The first electron miniband of a CdZnSe/ZnSe superlattice with five layers in 11.5 nm

At zero in-plane momentum, an electron's envelope u(z) has H = −(d/dz) p (d/dz) + V, with p = (38.1/m) meV nm² for a relative mass m. These model layers repeat without end:

layer | material | d (nm) | V (meV) | m
1 | ZnSe | 1 | 250 | 0.16
2 | Cd0.3Zn0.7Se | 3.5 | 0 | 0.14
3 | Cd0.15Zn0.85Se | 2 | 120 | 0.15
4 | ZnSe | 1.5 | 250 | 0.16
5 | Cd0.3Zn0.7Se | 3.5 | 0 | 0.14

Enclose miniband 1 for all Bloch vectors, in meV.

All bounds are rounded outwards (lower ones down, upper ones up). Widths, gaps and percentages come from the printed bounds.

A free (Neumann) cut lets u jump, so it can only lower the levels. A hard (Dirichlet) one forces u = 0, and can only raise them. Neither leaves any dependence on the Bloch vector. Cutting all five interfaces leaves boxes with levels V + p(jπ/d)², from j = 0 if free and j = 1 if hard. Here p ≈ 238.13, 272.14, 254.0, 238.13, 272.14 and pπ²/d² ≈ 2350, 219.3, 626.7, 1045, 219.3. Rounded outwards, the free levels start 0, 0 and the hard ones 220, 220.

Cutting through the middles of layers 1 and 4 leaves two wells.

between layers | lowest free levels ≥ | lowest hard levels ≤
1 and 4 | 50.8 | 85.1, 293.0
4 and 1 | 50.5, 231.8 | 119.4

Sorted, these put miniband 1 in [50.5, 85.1] and miniband 2 above 50.8, which doesn't separate them.

Each level is certified by a count. A layer's solution with end values u and w gives ⟨H − E⟩ = a(u² + w²) − 2buw, where q = √(|E − V|/p), a = pq cot qd and b = pq/sin qd (hyperbolic if E < V). Adding these forms gives an exact Schur complement, a cyclic matrix in which neighbouring interfaces couple by −b (the last by +b if u is antiperiodic). So the levels below E number Σ ⌊qd/π⌋, over layers with E > V, plus that matrix's negative pivots (Wittrick–Williams).

By Floquet theory the bottom of miniband 1 is the first periodic level. At E = 52, with p and q unrounded in the later columns:

layer | E − V | q | qd | a | b
1 | −198 | 0.9119 | 0.912 | 300.734 | 208.068
2 | 52 | 0.4371 | 1.530 | 4.864 | 119.059
3 | −68 | 0.5174 | 1.035 | 169.395 | 106.877
4 | −198 | 0.9119 | 1.368 | 247.256 | 118.266
5 | 52 | 0.4371 | 1.530 | 4.864 | 119.059

From the interface before layer 1, the diagonal is 305.598, 305.598, 174.259, 416.651, 252.120 and the corner entry −119.059. These rounded entries have pivots 306, 164, 87.8, 287, 0.27, of the same signs as the exact ones, so the count is 0 + 0 = 0 and the bottom is above 52.

The top of miniband 1 is the first antiperiodic level. At E = 58:

layer | E − V | q | qd | a | b
1 | −192 | 0.8979 | 0.898 | 298.93 | 208.90
2 | 58 | 0.4617 | 1.616 | −5.66 | 125.76
3 | −62 | 0.4941 | 0.988 | 165.87 | 108.47
4 | −192 | 0.8979 | 1.347 | 244.84 | 119.27
5 | 58 | 0.4617 | 1.616 | −5.66 | 125.76

From the interface before layer 1, the diagonal is 293.27, 293.27, 160.21, 410.71, 239.18 and the corner entry 125.76. These rounded entries have pivots 293, 144, 50.7, 179, −2.7, of the same signs as the exact ones, so the count is 0 + 1 = 1 and the top is below 58.

Bisecting on the same count gives the levels for each choice of cut:

cut at | bottom ≥ | top ≤ | excess over the last row's width | time
every interface | 0 | 220 | 3604% | –
every barrier | 50.5 | 85.1 | 482% | 0.2 s
middle of layer 1 only | 50.8 | 80.3 | 397% | 66 ms on average
middle of layer 2 only | 51.7 | 75.4 | 299% | –
middle of layer 3 only | 45.7 | 62.1 | 176% | –
middle of layer 4 only | 50.70 | 58.40 | 30% | –
middle of layer 5 only | 48.9 | 65.7 | 183% | –
no cut | 52.01 | 57.95 | – | 64 ms

The free cut in layer 4 loses about 1.3 at the bottom. Adding γu² just after it and subtracting γu² just before it changes nothing in the uncut crystal, but makes the bound 51.68 at γ = 37, 52.01 at γ = 74 and 49.20 at γ = 150 meV nm. These γ are chosen from the uncut crystal's edge state, as about half, once and twice its p(du/dz)/u ≈ 74.0 there.

With no cut, the bottom is also at most 52.02 and the top at least 57.94, so the width lies in [5.92, 5.94]. Miniband 2 starts in [84.02, 84.03], so the gap above lies in [26.07, 26.09].